Adsorbed layer on the stuffed kagome lattice, with V₁, V₁′, V₂′, W, ε_A and ε_B

The infinite stuffed kagome lattice consists of the integer points (x, y), of type A where x and y are both even and B elsewhere, with metric R² = x² + xy + y². Each site has an occupation n = 0 or 1, and H = Σ V nᵢnⱼ + Σ W nᵢnⱼnₖ, counting each pair once, with couplings labelled by symmetry class. A particle also costs ε_A on type A and ε_B on type B. The particles model adatoms on the top (A) and bridge (B) sites of a close-packed layer, ignoring any lower symmetry of the substrate. W acts on every image of the equilateral triangle (1,0), (0,1), (1,1) (1/2 per site).

class | R² | example | pairs per site
1 | 1 | (0,0) to (1,0), A–B | 3/2
1′ | 1 | (1,0) to (0,1), B–B | 3/2
2′ | 3 | (−1,0) to (0,1), B–B | 3/2

Bound the least energy per site E₀ at each coverage θ from 0 to 1, for (V₁, V₁′, V₂′, W, ε_A, ε_B) = (3, 3, −1, −1, 0, 0), (10, −4, 3, 1, 10, 0), (20, 11, 9, −7, 9, 0), (4, 3, 1, 1, 2, 0) and (12, 6, 2, 3, 0, 4).

With spatial averages θ = ⟨n⟩, P = ⟨nᵢnⱼ⟩ and T = ⟨nᵢnⱼnₖ⟩, the energy per site is E = (3/2)V₁P₁ + (3/2)V₁′P₁′ + (3/2)V₂′P₂′ + (1/2)WT + (1/4)ε_A θ_A + (3/4)ε_B θ_B. An inequality that holds in every state of a small cluster can be averaged over all the cluster's symmetry images. That makes it a linear constraint on these moments in any configuration, periodic or not. Below, a, b, c, … are the values on a cluster's sites, in order, and brackets give the classes of their pairs. Coexisting domains of two structures attain the chord between their points (θ, E). Kanamori's method proves a chord to be E₀ by writing E minus the chord as a sum of nonnegative terms. Overall θ = (θ_A + 3θ_B)/4.

For (3, 3, −1, −1, 0, 0), E = (9/2)P₁ + (9/2)P₁′ − (3/2)P₂′ − (1/2)T. A search of periodic cells suggests these structures, with moments (θ_A, θ_B, P₁, P₁′, P₂′, T):
I: the empty lattice; (0, 0, 0, 0, 0, 0); θ = 0, E = 0
II: particles only at (0,1), (3,1), (1,2), with periods (2,2), (−2,4) (12-site √3×√3 cell); (0, 1/3, 0, 0, 1/3, 0); θ = 1/4, E = −1/2
III: particles only where x − y ≡ 0 mod 3 (12-site √3×√3 cell); (1/3, 1/3, 0, 0, 1/3, 0); θ = 1/3, E = −1/2
IV: particles only at (1,0), (0,1), (2,1), (3,1), (1,2), (1,3), with periods (2,2), (−2,4) (12-site √3×√3 cell); (0, 2/3, 0, 1/3, 2/3, 0); θ = 1/2, E = 1/2
V: vacancies on type A and particles on type B; (0, 1, 0, 1, 1, 1); θ = 3/4, E = 5/2
VI: the full lattice; (1, 1, 1, 1, 1, 1); θ = 1, E = 7

On the pair a (−1,0), b (0,1) [types BB; in class 2′], L₁ = ⟨a(1−b)⟩ = θ_B − P₂′ ≥ 0.
On the equilateral triangle a (1,0), b (0,1), c (1,1) [types BBB; all pairs in class 1′; abc in T], ⟨ab(1−c) + ac(1−b) + bc(1−a)⟩ = 3P₁′ − 3T, so L₂ = P₁′ − T ≥ 0.
Chord I–II is exact, as E + 2θ = (3/2)L₁ + (1/2)L₂ + (1/2)θ_A + (9/2)P₁ + 4P₁′ ≥ 0.
On the sites of L₂, L₃ = ⟨(1−a)(1−b)(1−c)⟩ = 1 − 3θ_B + 3P₁′ − T ≥ 0.
Chord II–III is exact, as E + 1/2 = (3/2)L₁ + (1/2)L₃ + (9/2)P₁ + 3P₁′ ≥ 0.
On (0,0), (1,0), (0,1) [types ABB; ab, ac in class 1; bc in 1′], the integer N = a+b+c has ⟨N⟩ = θ_A + 2θ_B and ⟨N²⟩ = θ_A + 2θ_B + 4P₁ + 2P₁′, so (N−1)(N−2) ≥ 0 gives L₄ = 1 − θ_A − 2θ_B + 2P₁ + P₁′ ≥ 0.
Chord III–IV is exact, as E − (6θ − 5/2) = (3/2)L₁ + L₃ + (3/2)L₄ + (3/2)P₁ + (1/2)T ≥ 0.
On (1,0), (0,1) [types BB; in class 1′], L₅ = ⟨(1−a)(1−b)⟩ = 1 − 2θ_B + P₁′ ≥ 0.
Chord IV–V is exact, as E − (8θ − 7/2) = (3/2)L₁ + (1/2)L₃ + (9/4)L₄ + (3/4)L₅ + (1/4)θ_A ≥ 0.
On (0,0), (1,0) [types AB; in class 1], L₆ = ⟨(1−a)(1−b)⟩ = 1 − θ_A − θ_B + P₁ ≥ 0.
Chord V–VI is exact, as E − (18θ − 11) = (1/2)L₂ + 4L₅ + (9/2)L₆ + (1 − θ_B) + (3/2)(1 − P₂′) ≥ 0.

So at chemical potential μ the ground state has θ = 1/4 for −2 < μ < 0, θ = 1/3 for 0 < μ < 6, θ = 1/2 for 6 < μ < 8 and θ = 3/4 for 8 < μ < 18. A linear program at fixed θ also bounds E₀, starting from the range that the one-site moments leave each term alone (Fréchet's inequalities). The table gives its bound at the θ of II, III, IV and V as larger clusters are admitted, and the worst gap there, relative to the 193/128 by which V beats a random arrangement with the same θ, which has E = 513/128.

θ | 1/4 | 1/3 | 1/2 | 3/4 | gap
each term alone (Fréchet) | −2/3 | −8/9 | −1 | 5/2 | 99%
plus L on ≤ 3 sites | −1/2 | −1/2 | 1/2 | 5/2 | 0

For (10, −4, 3, 1, 10, 0), E = (5/2)θ_A + 15P₁ − 6P₁′ + (9/2)P₂′ + (1/2)T. The candidates are:
I: θ = 0, E = 0
VII: particles only where y ≡ 1 mod 4 (8-site cell); (0, 1/3, 0, 1/6, 0, 0); θ = 1/4, E = −1
VIII: particles only at (1,0), (3,0), (0,1), (3,1), (0,3), (1,3), with periods (2,2), (−2,4) (12-site √3×√3 cell); (0, 2/3, 0, 1/2, 1/3, 1/3); θ = 1/2, E = −4/3
V: θ = 3/4, E = −1
VI: θ = 1, E = 33/2

On (1,0), (−1,1), (0,1) [types BBB; ac, bc in 1′; ab in 2′], (a+b−c)(a+b−c−1) ≥ 0 gives L₇ = θ_B − 2P₁′ + P₂′ ≥ 0.
Chord I–VII is exact, as E + 4θ = 3L₇ + (7/2)θ_A + 15P₁ + (3/2)P₂′ + (1/2)T ≥ 0.
On (1,−1), (−1,0), (0,1) [types BBB; all pairs in class 2′], (a+b+c−1)(a+b+c−2) ≥ 0 gives L₈ = 1 − 3θ_B + 3P₂′ ≥ 0.
On the sites of L₂, ⟨a(1−b)(1−c) + b(1−a)(1−c) + c(1−a)(1−b)⟩ = 3θ_B − 6P₁′ + 3T, so L₉ = θ_B − 2P₁′ + T ≥ 0.
Chord VII–VIII is exact, as E − (−(4/3)θ − 2/3) = (5/2)L₇ + (2/3)L₈ + (1/2)L₉ + (17/6)θ_A + 15P₁ ≥ 0.
On the sites of L₁, L₁₀ = ⟨(1−a)(1−b)⟩ = 1 − 2θ_B + P₂′ ≥ 0.
Chord VIII–V is exact, as E − ((4/3)θ − 2) = (5/2)L₇ + (1/2)L₉ + 2L₁₀ + (13/6)θ_A + 15P₁ ≥ 0.
Chord V–VI is exact, as E − (70θ − 107/2) = 15L₆ + (1/2)L₉ + (9/2)L₁₀ + 29(1 − θ_B) + 5(1 − P₁′) ≥ 0.
So θ = 1/4 for −4 < μ < −4/3, θ = 1/2 for −4/3 < μ < 4/3 and θ = 3/4 for 4/3 < μ < 70.

For (20, 11, 9, −7, 9, 0), E = (9/4)θ_A + 30P₁ + (33/2)P₁′ + (27/2)P₂′ − (7/2)T. The candidates are:
I: θ = 0, E = 0
IX: particles only at (0,1), with periods (2,0), (0,2) (4-site cell); (0, 1/3, 0, 0, 0, 0); θ = 1/4, E = 0
X: particles only at (0,0), (1,1), (2,1), (1,2), (3,2), (2,3), (3,3), with periods (4,0), (0,4) (16-site 2×2 cell); (1/4, 1/2, 0, 1/4, 1/4, 1/4); θ = 7/16, E = 115/16
XI: particles only where x ≡ 1 mod 2 (4-site cell); (0, 2/3, 0, 1/3, 1/3, 0); θ = 1/2, E = 10
V: θ = 3/4, E = 53/2
VI: θ = 1, E = 235/4

Chord I–IX is exact, as E = (7/2)L₂ + (9/4)θ_A + 30P₁ + 13P₁′ + (27/2)P₂′ ≥ 0.
On the centred triangle a (1,−1), b (−1,0), c (0,0), d (0,1) [types BBAB; ac, bc, cd in 1; ab, ad, bd in 2′], N = a+b+c+d has ⟨N⟩ = θ_A + 3θ_B and ⟨N²⟩ = θ_A + 3θ_B + 6P₁ + 6P₂′, so (N−1)(N−2) ≥ 0 gives L₁₁ = 1 − θ_A − 3θ_B + 3P₁ + 3P₂′ ≥ 0.
On the rhombus a (0,0), b (1,0), c (−1,1), d (0,1) [types ABBB; ab, ac, ad in 1; bd, cd in 1′; bc in 2′], N = a+b+c+d has ⟨N⟩ = θ_A + 3θ_B and ⟨N²⟩ = θ_A + 3θ_B + 6P₁ + 4P₁′ + 2P₂′, so (N−1)(N−2) ≥ 0 gives L₁₂ = 1 − θ_A − 3θ_B + 3P₁ + 2P₁′ + P₂′ ≥ 0.
Chord IX–X is exact, as E − ((115/3)θ − 115/12) = (5/4)L₂ + (9/4)L₃ + (37/12)L₁₁ + (17/4)L₁₂ + 8P₁ ≥ 0.
Chord X–XI is exact, as E − (45θ − 25/2) = (7/2)L₃ + (15/4)L₄ + (33/8)L₁₁ + (9/8)L₁₂ + (27/4)P₁ ≥ 0.
On (−1,0), (0,0), (0,1) [types BAB; ab, bc in 1; ac in 2′], (a+b+c−1)(a+b+c−2) ≥ 0 gives L₁₃ = 1 − θ_A − 2θ_B + 2P₁ + P₂′ ≥ 0.
Chord XI–V is exact, as E − (66θ − 23) = (7/2)L₃ + 6L₄ + (21/4)L₁₀ + (33/4)L₁₃ + (3/2)P₁ ≥ 0.
Chord V–VI is exact, as E − (129θ − 281/4) = (7/2)L₂ + 13L₅ + 30L₆ + (27/2)L₁₀ + (55/4)(1 − θ_B) ≥ 0.
So θ = 1/4 for 0 < μ < 115/3, θ = 7/16 for 115/3 < μ < 45, θ = 1/2 for 45 < μ < 66 and θ = 3/4 for 66 < μ < 129.

For (4, 3, 1, 1, 2, 0), E = (1/2)θ_A + 6P₁ + (9/2)P₁′ + (3/2)P₂′ + (1/2)T. The candidates are:
I: θ = 0, E = 0
IX: θ = 1/4, E = 0
XI: θ = 1/2, E = 2
XII: vacancies only where x − y ≡ 0 mod 3 (12-site √3×√3 cell); (2/3, 2/3, 1/3, 1/3, 2/3, 0); θ = 2/3, E = 29/6
V: θ = 3/4, E = 13/2
VI: θ = 1, E = 13

Chord I–IX is exact, as E = (1/2)θ_A + 6P₁ + (9/2)P₁′ + (3/2)P₂′ + (1/2)T ≥ 0.
Chord IX–XI is exact, as E − (8θ − 2) = (1/2)L₃ + (3/2)L₁₂ + (3/2)P₁ + T ≥ 0.
On the sites of L₁₂, N = a+b+c+d has ⟨N⟩ = θ_A + 3θ_B and ⟨N²⟩ = θ_A + 3θ_B + 6P₁ + 4P₁′ + 2P₂′, so (N−2)(N−3) ≥ 0 gives L₁₄ = 3 − 2θ_A − 6θ_B + 3P₁ + 2P₁′ + P₂′ ≥ 0.
Chord XI–XII is exact, as E − (17θ − 13/2) = (3/4)L₄ + (5/4)L₅ + (1/4)L₉ + (3/2)L₁₄ + (1/4)T ≥ 0.
Chord XII–V is exact, as E − (20θ − 17/2) = (5/2)L₅ + (3/2)L₆ + (1/2)L₉ + (3/2)L₁₄ ≥ 0.
Chord V–VI is exact, as E − (26θ − 13) = (11/2)L₅ + 6L₆ + (1/2)L₉ + (3/2)L₁₀ ≥ 0.
So θ = 1/4 for 0 < μ < 8, θ = 1/2 for 8 < μ < 17, θ = 2/3 for 17 < μ < 20 and θ = 3/4 for 20 < μ < 26.

For (12, 6, 2, 3, 0, 4), E = 3θ_B + 18P₁ + 9P₁′ + 3P₂′ + (3/2)T. The candidates are:
I: θ = 0, E = 0
XIII: particles on type A and vacancies on type B; (1, 0, 0, 0, 0, 0); θ = 1/4, E = 0
XI: θ = 1/2, E = 6
V: θ = 3/4, E = 33/2
VI: θ = 1, E = 69/2

Chord I–XIII is exact, as E = 3θ_B + 18P₁ + 9P₁′ + 3P₂′ + (3/2)T ≥ 0.
Chord XIII–XI is exact, as E − (24θ − 6) = 3L₄ + 3L₁₂ + 3P₁ + (3/2)T ≥ 0.
Chord XI–V is exact, as E − (42θ − 15) = (9/2)L₄ + (3/2)L₅ + (3/2)L₉ + 3L₁₄ ≥ 0.
Chord V–VI is exact, as E − (72θ − 75/2) = 12L₅ + 18L₆ + (3/2)L₉ + 3L₁₀ + (9/2)(1 − θ_B) ≥ 0.
So θ = 1/4 for 0 < μ < 24, θ = 1/2 for 24 < μ < 42 and θ = 3/4 for 42 < μ < 72.

The searches whose results were kept took 0.4 s.